Critical couplings of the tail 1/r⁶ with interior 1 in four dimensions, from Birman–Schwinger traces

In the continuum in four dimensions, H = −∇² − g v(r) (ħ = 1, mass ½), with v(r) = 1 for r < 1 and v(r) = 1/r⁶ beyond. Bound states with ℓ = 0 appear at couplings g₁ < g₂ < …. Bound the first two from the sums Tₙ = Σⱼ gⱼ⁻ⁿ, then repeat for ℓ = 1 and for ℓ = 2.

Bounds are rounded outwards (lower ones down, upper ones up). Percentages come from the printed numbers.

At zero energy and r < 1 the radial function is f, with f″ + 3f′/r = −g v f and f(0) = 1, and for r > 1 the decaying radial function is h/r², with h″ − h′/r = −g v h and h(∞) = 1. They match when the Jost function D(g) = f h + (f′h − f h′)/2, at r = 1, vanishes. In f = Σ(−g)ⁿfₙ and h = Σ(−g)ⁿhₙ, each order multiplies by v and then turns r^p into r^(p+2)/((p + 2)(p + 4)) inside, and r^(−p) into r^(2−p)/((p − 2)p) outside. With D = Σ(−g)ⁿdₙ:

f₁ = r²/8 and h₁ = 1/(24r⁴), so at r = 1, f₁ = 1/8, f₁′ = 1/4, h₁′ = −1/6
d₁ = 1/4 + 1/8 = 3/8 = 0.375
f₂ = r⁴/192 and h₂ = 1/(1920r⁸), so at r = 1, f₂ = 1/192, f₂′ = 1/48, h₂′ = −1/240
d₂ = 1/64 + 1/48 + 1/384 = 5/128 = 0.0390625
f₃ = r⁶/9216 and h₃ = 1/(322560r¹²), so at r = 1, f₃ = 1/9216, f₃′ = 1/1536, h₃′ = −1/26880
d₃ = 1/2304 + 5/4608 + 1/2560 + 1/46080 = 89/46080 ≈ 0.001931424
d₄ = 193/3440640, d₅ = 1331/1238630400, d₆ ≈ 1.461424×10⁻⁸

Decimals are shown rounded, and later steps use unrounded values. D is the determinant Π(1 − g/gⱼ) of a positive kernel, so T₁ = d₁, T₂ = d₁T₁ − 2d₂, and so on by Newton's identities:

T₂ = 9/64 − 5/64 = 1/16 = 0.0625
T₃ = 3/128 − 15/1024 + 89/15360 = 7/480 ≈ 0.01458333
T₄ = 7/1280 − 5/2048 + 89/122880 − 193/860160 = 1517/430080 ≈ 0.003527251
T₅ ≈ 0.0008581091, T₆ ≈ 0.0002089837

Positivity means Tₙ^(−1/n) < g₁ < Tₙ₋₁/Tₙ. By Bonferroni's inequalities, the first zero of D cut off at order n is a lower bound for odd n and an upper one for even n. A validated node count gives 4.1050565 < g₁ < 4.1050566, and brackets give each printed bound's relative error, from the middle of that interval.

n | Tₙ^(−1/n) | Tₙ₋₁/Tₙ | zero at order n
1 | 2.66 (35%) | none | 2.66 (35%)
2 | 4.00 (2.6%) | 6.00 (46%) | none
3 | 4.093 (0.29%) | 4.29 (4.5%) | 4.008 (2.4%)
4 | 4.1033 (0.043%) | 4.135 (0.73%) | 4.1138 (0.21%)
5 | 4.10479 (0.0065%) | 4.1105 (0.13%) | 4.10457 (0.012%)
6 | 4.105013 (0.0011%) | 4.1062 (0.028%) | 4.105078 (0.00052%)

Four traces also define a 2×2 Ritz problem, (T₁ − gT₂)(T₃ − gT₄) = (T₂ − gT₃)², or g² − (42450/803)g + 161280/803 = 0. Its roots G₁ ≈ 4.12046 and G₂ ≈ 48.744 give g₁ ≤ 4.121, 1.9 times closer than T₃/T₄, and g₂ ≤ 48.8. Taking G₂⁻⁴ ≈ 1.77×10⁻⁷ out of T₄ raises that trace's bound from 4.103372 to g₁ ≥ 4.103423, which removes 3.0% of its error. Taking G₁⁻² ≈ 0.058899 out of T₂ gives g₂ ≥ 16.6, which is 20% below the node count's g₂ ≈ 20.629.

For ℓ = 1, the divisors are (p + 2)(p + 6) and (p − 2)(p + 2), and D = f h + (f′h − f h′)/4:
f₁ = r²/12 and h₁ = 1/(32r⁴), so at r = 1, f₁ = 1/12, f₁′ = 1/6, h₁′ = −1/8
d₁ = 1/8 + 1/16 = 3/16 = 0.1875
f₂ = r⁴/384 and h₂ = 1/(3072r⁸), so at r = 1, f₂ = 1/384, f₂′ = 1/96, h₂′ = −1/384
d₂ = 1/192 + 5/768 + 1/1024 = 13/1024 ≈ 0.01269531
f₃ = r⁶/23040 and h₃ = 1/(589824r¹²), so at r = 1, f₃ = 1/23040, f₃′ = 1/3840, h₃′ = −1/49152
d₃ = 1/9216 + 1/4096 + 7/73728 + 1/147456 = 67/147456 ≈ 0.0004543728
d₄ = 213/20971520
T₂ = 9/256 − 13/512 = 5/512 = 0.009765625
T₃ = 15/8192 − 39/16384 + 67/49152 = 5/6144 ≈ 0.0008138021
T₄ = 5/32768 − 65/524288 + 67/786432 − 213/5242880 = 1151/15728640 ≈ 0.00007317861
Then g² − (139488/1265)g + 276480/253 = 0, so 10.812 ≤ g₁ ≤ 11.01 and, from T₂, 25.6 ≤ g₂ ≤ 99.3.

For ℓ = 2, the divisors are (p + 2)(p + 8) and (p − 2)(p + 4), and D = f h + (f′h − f h′)/6:
f₁ = r²/16 and h₁ = 1/(40r⁴), so at r = 1, f₁ = 1/16, f₁′ = 1/8, h₁′ = −1/10
d₁ = 1/12 + 1/24 = 1/8 = 0.125
f₂ = r⁴/640 and h₂ = 1/(4480r⁸), so at r = 1, f₂ = 1/640, f₂′ = 1/160, h₂′ = −1/560
d₂ = 1/384 + 1/320 + 1/1920 = 1/160 = 0.00625
f₃ = r⁶/46080 and h₃ = 1/(967680r¹²), so at r = 1, f₃ = 1/46080, f₃′ = 1/7680, h₃′ = −1/80640
d₃ = 1/23040 + 7/76800 + 1/26880 + 1/322560 = 47/268800 ≈ 0.0001748512
d₄ = 491/154828800
T₂ = 1/64 − 1/80 = 1/320 = 0.003125
T₃ = 1/2560 − 1/1280 + 47/89600 = 3/22400 ≈ 0.0001339286
T₄ = 3/179200 − 1/51200 + 47/2150400 − 491/38707200 = 247/38707200 ≈ 6.381242×10⁻⁶
Then g² − (164360/869)g + 3024000/869 = 0, so 19.89 ≤ g₁ ≤ 20.66 and, from T₃, 36.5 ≤ g₂ ≤ 169.

In these two cases node counts give g₁ ≈ 10.840 and 20.025, and g₂ ≈ 34.695 and 51.447, so g₂/g₁ goes from 5.03 to 3.20 and 2.57. Bargmann's 1/T₁ now falls short of g₁ by 51% and 60%, and T₂^(−1/2) by 6.6% and 11%. These intervals don't order the second ℓ = 0 level and the first ℓ = 2 level, which the node count puts at g ≈ 20.629 and 20.025.